A one-dimensional cluster A₂BC with contact forces

The real line holds two bosons A of mass 2, one particle B of mass 9 and a fixed centre C. H = Σpᵢ²/2mᵢ + Σgᵢⱼδ(xᵢ − xⱼ) over six pairs (ħ = 1), where g(AA) = −2, g(AB) = 2, g(AC) = −1 and g(BC) = −1. Is A₂BC stable, and where is the bottom E of its spectrum?

Decimal bounds, including those on the binding energy, are rounded outwards (lower ones down, upper ones up). Percentages come from the printed bounds.

A pair of reduced mass μ has the cusp exp(−κ|x|), with κ = −μg: κ(AA) = 2 × 1 = 2, κ(AB) = −2 × 18/11 = −36/11, κ(AC) = 1 × 2 = 2 and κ(BC) = 1 × 9 = 9. So A₂ is bound at −½ × 2 × 2 = −2, AC is bound at −½ × 2 × 1 = −1 and BC is bound at −½ × 9 × 1 = −9/2.

Share each particle's kinetic energy equally among its attractive pairs (two for A, one for B), which then have reduced masses μ(AA) = 2, μ(AC) = 4 and μ(BC) = 9. Dropping the AB repulsion leaves E ≥ −Σμg²/2 = −25/2 = −12.5000.

Barta: E is at least the least Hψ/ψ of any positive ψ. The product ψ of the six cusps cancels every δ, and decays in each gap at the rate a = Σκ of the pairs spanning it. With vᵢ = −∂ᵢ ln ψ/mᵢ, the six orderings up to reflection have
ordering | a | v | Hψ/ψ = −Σ½mv²
AABC | 8/11, −28/11, 13 | −4/11, 18/11, −19/11, 0 | −16/121 − 324/121 − 3249/242 = −3929/242
AACB | 8/11, −28/11, 27/11 | −4/11, 18/11, 0, 3/11 | −16/121 − 324/121 − 81/242 = −761/242
ABAC | 8/11, 107/11, 13 | −4/11, −1, −18/11, 0 | −16/121 − 9/2 − 324/121 = −1769/242
ABCA | 8/11, 107/11, 8/11 | −4/11, −1, 0, 4/11 | −16/121 − 9/2 − 16/121 = −1153/242
ACAB | 8/11, 107/11, 27/11 | −4/11, 0, 40/11, 3/11 | −16/121 − 1600/121 − 81/242 = −3313/242
BAAC | 27/11, 107/11, 13 | −3/11, −40/11, −18/11, 0 | −81/242 − 1600/121 − 324/121 = −3929/242
The least value, in AABC and BAAC, proves E ≥ −3929/242 ≥ −16.2356. The rate between A₂ and BC is −28/11, so ψ is not normalizable and is no trial state.

The v need not be a gradient. Squaring ∂ᵢ + mᵢvᵢ proves E ≥ −max Σ½mv² whenever the separation speeds of two neighbours, before and after their exchange, add up to at least −2g: 4 for AA, −4 for AB, 2 for AC and 2 for BC. The centre C keeps v = 0. The optimum rounds to this, with v reversed and negated in mirror images.
ordering | v | Σ½mv²
AABC | −1, 1, −1.06, 0 | 7.0562
AACB | −1.74, 0.26, 0, 0.94 | 7.0714
ABAC | −0.43, −0.31, −1.52, 0 | 2.92775
ABCA | −0.33, −1.06, 0, 0.85 | 5.8876
ACAB | −1.41, 0, 2.26, 0 | 7.0957
BAAC | 0, −2.59, −0.59, 0 | 7.0562
In AACB, for instance, AA has 2 × 2 = 4, AC has −0.26 + 2.26 = 2 with ACAB and CB has 0.94 + 1.06 = 2 with AABC. Hence E ≥ −7.0957.

For an upper bound, let the rate in a gap depend freely on the two groups that it separates: a = 2 for A–ABC, 9 for B–A₂C, 9 for C–A₂B, 0.01 for A₂–BC and 12 for AB–AC.
ordering | probability | v | Σ½mv² | contacts Σga
AABC | 0.4986 | −1, 0.995, −899/900, 0 | 6.480 | −4 + 0.02 − 9 = −12.98
AACB | 0.4986 | −1, 0.995, 0, 1 | 6.490 | −4 − 0.01 − 9 = −13.01
ABAC | 0.0004 | −1, −10/9, 1.5, 0 | 8.806 | 4 + 24 − 9 = 19
ABCA | 0.0019 | −1, −10/9, 0, 1 | 7.556 | 4 − 12 − 2 = −10
ACAB | 0.0004 | −1, 0, 1.5, 1 | 7.750 | −2 − 12 + 18 = 4
BAAC | 0.0001 | −1, −1.5, 1.5, 0 | 9.000 | 18 − 24 − 9 = −15
The unrounded entries give E ≤ −6.4804, and sums of 3, 8 and 24 such functions, with identical particles told apart and then symmetrized, give −6.4990, −6.4997 and −6.4998 (0.49 s).

Against E ≤ −13/2, the energy of separated fragments, relative gaps are 92% for shared kinetic energy, 150% for Barta and 8.8% for the unrounded v, whose bound is −7.0708 (10 ms). Dropping the AB repulsion lowers that to −10.046.

The same bound on the fragments gives thresholds of −13/2 for A₂ + BC, at least −5.5556 for B + A₂C, at least −4.5001 for A + ABC, at least −2.0001 for C + A₂B and −1 for AB + AC. The upper bound is not below the value for A₂ + BC, so stability is left open, but the binding energy cannot exceed 0.5708.